Ground-state phase diagram of the hard-core lattice gas on the Cairo pentagonal lattice

The infinite Cairo pentagonal lattice has sites (0,0), (4,4) of type A and (1,−3), (−3,−1), (3,1), (−1,3) of type B, repeated with periods (8,0) and (0,8), with metric R² = x² + y². Each site has an occupation n = 0 or 1, and H = Σ V nᵢnⱼ − Σ μ nᵢ, counting each pair once, with couplings labelled by symmetry class. No two particles may form a pair of class 1, 2 or 3.

class | R² | example | pairs per site
1 | 8 | (5,−1) to (3,1), B–B | 1/3
2 | 10 | (0,0) to (3,1), A–B | 4/3
3 | 20 | (3,1) to (−1,3), B–B | 4/3
4 | 26 | (0,0) to (1,5), A–B | 4/3

Bound the ground-state energy per site, E₀, for all real V₄, μ_A and μ_B.

With spatial averages θ = ⟨n⟩ and P = ⟨nᵢnⱼ⟩, the energy per site is E = −(1/3)μ_A θ_A − (2/3)μ_B θ_B + (4/3)V₄P₄. An inequality that holds in every state of a small cluster can be averaged over all the cluster's symmetry images. That makes it a linear constraint on these moments in any configuration, periodic or not. Below, a, b, c, … are the values on a cluster's sites, in order, and brackets give the classes of their pairs.

On the pair a (0,0), b (1,5) [types AB; in class 4], L₁ = ⟨b(1−a)⟩ = θ_B − P₄ ≥ 0.
On the sites of L₁, L₂ = ⟨a(1−b)⟩ = θ_A − P₄ ≥ 0.
On the 4-site cluster a (0,0), b (5,−1), c (4,4), d (−1,3) [types ABAB; da excluded; ab, bc, cd in class 4], one of a = b, b = c, c = d, d ≠ a must fail. Their failure rates obey 3(θ_A + θ_B − 2P₄) + (1 − θ_A − θ_B) ≥ 1, or L₃ = θ_A + θ_B − 3P₄ ≥ 0.
On a (−5,1), b (3,1), c (−1,3), d (1,5) [types BBBB; ac, bc, bd, cd excluded; ad in a further class 7, with R² = 52; ab in a further class 9, with R² = 64], the integer N = a+b+c+d has ⟨N⟩ = 4θ_B and ⟨N²⟩ = 4θ_B + 2P₇ + 2P₉, so (N−1)(N−2) ≥ 0 gives 1 − 4θ_B + P₇ + P₉ ≥ 0. On a (1,−3), b (0,0), c (−5,1), d (3,1) [types BABB; ab, ad, bd excluded; bc in 4; ac in 7; cd in 9], N = a+b−c+d has ⟨N⟩ = θ_A + θ_B and ⟨N²⟩ = θ_A + 3θ_B − 2P₄ − 2P₇ − 2P₉, so N(N−1) ≥ 0 gives θ_B − P₄ − P₇ − P₉ ≥ 0. Adding these two cancels P₇ and P₉ and leaves L₄ = 1 − 3θ_B − P₄ ≥ 0.
On a (0,0), b (3,1), c (−1,3), d (1,5) [types ABBB; ab, ac, bc, bd, cd excluded; ad in 4], N = a+b+c+d has ⟨N⟩ = θ_A + 3θ_B and ⟨N²⟩ = θ_A + 3θ_B + 2P₄, so (N−1)(N−2) ≥ 0 gives L₅ = 1 − θ_A − 3θ_B + P₄ ≥ 0.
On a (0,−8), b (3,−7), c (7,−5), d (−4,−4), e (4,−4), f (1,−3), g (9,−3), k (−3,−1), l (5,−1), m (0,0), o (8,0), p (3,1), r (11,1), s (−1,3), t (7,3), u (4,4), v (12,4), w (1,5), β (5,7), γ (8,8) [types ABBAABBBBAABBBBAABBA], add these lines, whose means follow the arrows:
  3(e + m + o + u) → 12θ_A
  −4(l + p) → −8θ_B
  −2(af + co + df + eg + mw + su + tv + tγ) − 3(ep + lm + lu + op) → −28P₄
  2(ad + vγ) − 2(em + ou) → 0, in a further class 5, with R² = 32
  2(cp + gp + ls + lw) − 2(bg + cr + kw + sβ) → 0, in class 7
  2(ac + ds + gv + wγ) − 2(et + fo + fu + mt) → 0, in a further class 8, with R² = 58
Over 4,131 allowed states the least sum is −4, so L₆ = 1 + 3θ_A − 2θ_B − 7P₄ ≥ 0.

These, with the obvious P₄ ≥ 0, enclose a polytope with 7 vertices. As E is linear, its least value at a vertex bounds E₀ from below.

vertex | k with Lₖ = 0 | θ_A | θ_B | P₄ | E
I | 1, 5 | 1 | 0 | 0 | −μ_A/3
II | 1, 2, 3 | 0 | 0 | 0 | 0
III | 1, 3, 4, 5 | 1/2 | 1/4 | 1/4 | (2V₄ − μ_A − μ_B)/6
IV | 2, 4, 5 | 0 | 1/3 | 0 | −2μ_B/9
V | 2, 3, 6 | 1/8 | 1/4 | 1/8 | (4V₄ − μ_A − 4μ_B)/24
VI | 2, 4, 6 | 1/10 | 3/10 | 1/10 | (4V₄ − μ_A − 6μ_B)/30
VII | 3, 4, 6 | 3/11 | 3/11 | 2/11 | (8V₄ − 3μ_A − 6μ_B)/33

Periodic structures realize these:
I: particles on type A and vacancies on type B.
II: the empty lattice.
III: particles only where x + y ≡ 0, 6, 10 mod 16 (12-site cell).
IV: particles only where y ≡ 1 mod 6 (18-site cell).
V: particles only at (−1,−5), (5,−1), (0,0), (−5,1), (1,5), with periods (16,0), (0,16) (24-site cell).
VI: particles only where 4x + 3y ≡ 0, 7, 17, 19, 21, 23, 33 mod 40 (30-site cell).

No structure was found for VII, so the bounds do not meet everywhere. At μ_A = −1, μ_B = 2, V₄ = −1, for example, VII and III give −17/33 ≤ E₀ ≤ −1/2, a gap of 1.8% of the range of the realized vertices' energies, −1/2 to 1/3. A realized vertex is a ground state wherever no adjacent vertex (in brackets) is lower:
I: μ_A ≥ 0 (II), 2V₄ + μ_A ≥ μ_B (III), 3μ_A ≥ 2μ_B (IV).
II: μ_A ≤ 0 (I), 2V₄ ≥ μ_A + μ_B (III), μ_B ≤ 0 (IV), 4V₄ ≥ μ_A + 4μ_B (V).
III: μ_B ≥ 2V₄ + μ_A (I), μ_A + μ_B ≥ 2V₄ (II), 3μ_A ≥ 6V₄ + μ_B (IV), 5μ_A ≥ 6V₄ + μ_B (VII).
IV: 2μ_B ≥ 3μ_A (I), μ_B ≥ 0 (II), 6V₄ + μ_B ≥ 3μ_A (III), 12V₄ + 2μ_B ≥ 3μ_A (VI).
V: μ_A + 4μ_B ≥ 4V₄ (II), μ_A ≥ 4V₄ + 4μ_B (VI), 20V₄ ≥ 13μ_A + 4μ_B (VII).
VI: 3μ_A ≥ 12V₄ + 2μ_B (IV), 4V₄ + 4μ_B ≥ μ_A (V), 36V₄ + 6μ_B ≥ 19μ_A (VII).

The last table starts from the box in which each moment has its own range, and admits the Lₖ by cluster size. It counts the region's vertices and those that a structure realizes. The searches whose results were kept took 0.6 s.

inequalities | vertices | realized | relative volume
none | 8 | 2 | 63.1
up to 2 sites | 5 | 2 | 21.0
up to 4 sites | 5 | 4 | 1.002
up to 20 sites | 7 | 6 | 1.000